Six quantum particles joined as a network of 11 bonds: bounds from springs

Six distinguishable particles of mass 1, except that numbers 3, 4 and 6 have mass 10, move in the three-dimensional continuum at zero total momentum. They are bonded along 12, 13, 14, 16, 23, 24, 25, 26, 35, 45, 56, and H = Σpᵢ²/2mᵢ + Σ_bonds v(r), with ħ = 1. Bound the ground-state energy E for v = −1/√r and v = r⁴.

Bounds are rounded outwards (lower ones down, upper ones up), and the constants in their formulas in the safe direction. Percentages come from the printed numbers.

If the kinetic energy is at least Σap², with each p conjugate to its bond, then E is at least the sum of the lowest levels e(a) of ap² + v. The naive split divides each particle's 1/2m equally among its bonds. Any springs kr²/2 on the bonds give a split that wastes nothing: if their ground state has ⟨r²⟩ = (3/2)D on a bond, then a = kD²/2 and p = Σₗ⟨rₗ·r⟩pₗ/⟨r²⟩ (optimized Hall–Post). In the tables D, a and e are rounded down in turn, and sums count each bond of a row. For k = 1 the normal modes' z = ω² solve (10z − 3)²(10z − 33)(z − 4)(z − 6) = 0, and are 0.300, 0.300, 3.30, 4, 6, so Σω = ΣD ≈ 7.362.
bonds | naive a | D | a
12, 25 | 1/8 + 1/10 = 9/40 | 0.86237 | 0.37184
13, 14, 16, 35, 45, 56 | 1/8 + 1/60 = 17/120 | 0.64160 | 0.20582
23, 24, 26 | 1/10 + 1/60 = 7/60 | 0.59572 | 0.17744

For v = −1/√r, scaling gives e(a) ≥ −0.438042/a^(1/3). The best springs obey k ∝ 1/D^(5/4), solved by iteration (0.04 s) and rounded.
bond | naive e | e at k = 1 | tuned k | D | a | e
12 (×2) | −0.7203 | −0.6092 | 0.59 | 0.9722 | 0.2788 | −0.6706
13 (×6) | −0.8403 | −0.7420 | 0.89 | 0.6959 | 0.2155 | −0.7307
23 (×3) | −0.8965 | −0.7796 | 1 | 0.6343 | 0.2011 | −0.7477
Summing over bonds gives E ≥ −9.1719 (naive), −8.0092 (k = 1) and −7.9685 (tuned k). Parabolas α + 0.186 kr²/2 that touch v lie above it, so envelope theory gives Σα + (3/2)Σω ≤ −10.9354 + 10.1499 × √0.186, and E ≤ −6.5579. A Gaussian with variances sD has ⟨H⟩ ≤ 2.5375/s − 10.273/s^(1/4), so E ≤ −7.7357 at s = 0.984. Write it as exp(−ρ²/4s). Any function of this hyperradius ρ sees at most −0.67667∇² − 19.786/√ρ in 15 dimensions, the operator that reproduces those terms, so E ≤ −7.7863. A sum of 50 Gaussians reaches −7.8531 (13 s).
Thus −7.9685 ≤ E ≤ −7.8531. Relative to the best upper bound, the three splits fall short by 17%, 2.0% and 1.5%, and the envelope misses by 16%. Tuning the springs closes 26% of the gap left at k = 1.

For v = r⁴, scaling gives e(a) ≥ 3.79967 a^(2/3). The best springs obey k ∝ D, solved by iteration (0.05 s) and rounded.
bond | naive e | e at k = 1 | tuned k | D | a | e
12 (×2) | 1.405 | 1.9647 | 1 | 0.93207 | 0.43437 | 2.1793
13 (×6) | 1.032 | 1.3245 | 0.77 | 0.71804 | 0.19849 | 1.2929
23 (×3) | 0.907 | 1.1998 | 0.72 | 0.67022 | 0.16171 | 1.1278
Summing over bonds gives E ≥ 11.723 (naive), 15.4758 (k = 1) and 15.4994 (tuned k). Parabolas α + 3.15 kr²/2 that touch v lie below it, so envelope theory gives Σα + (3/2)Σω ≥ −4.411 + 9.943 × √3.15, and E ≥ 13.236. A Gaussian with variances sD has ⟨H⟩ ≤ 2.4860/s + 92.680 s², so E ≤ 15.696 at s = 0.238. Functions of its hyperradius see at most −0.66294∇² + 0.36346 ρ⁴ in 15 dimensions, so E ≤ 15.635. A sum of 50 Gaussians reaches 15.579 (2.1 s).
Thus 15.4994 ≤ E ≤ 15.579. Relative to the best upper bound, the three splits fall short by 25%, 0.66% and 0.51%, and the envelope misses by 15%. Tuning the springs closes 23% of the gap left at k = 1.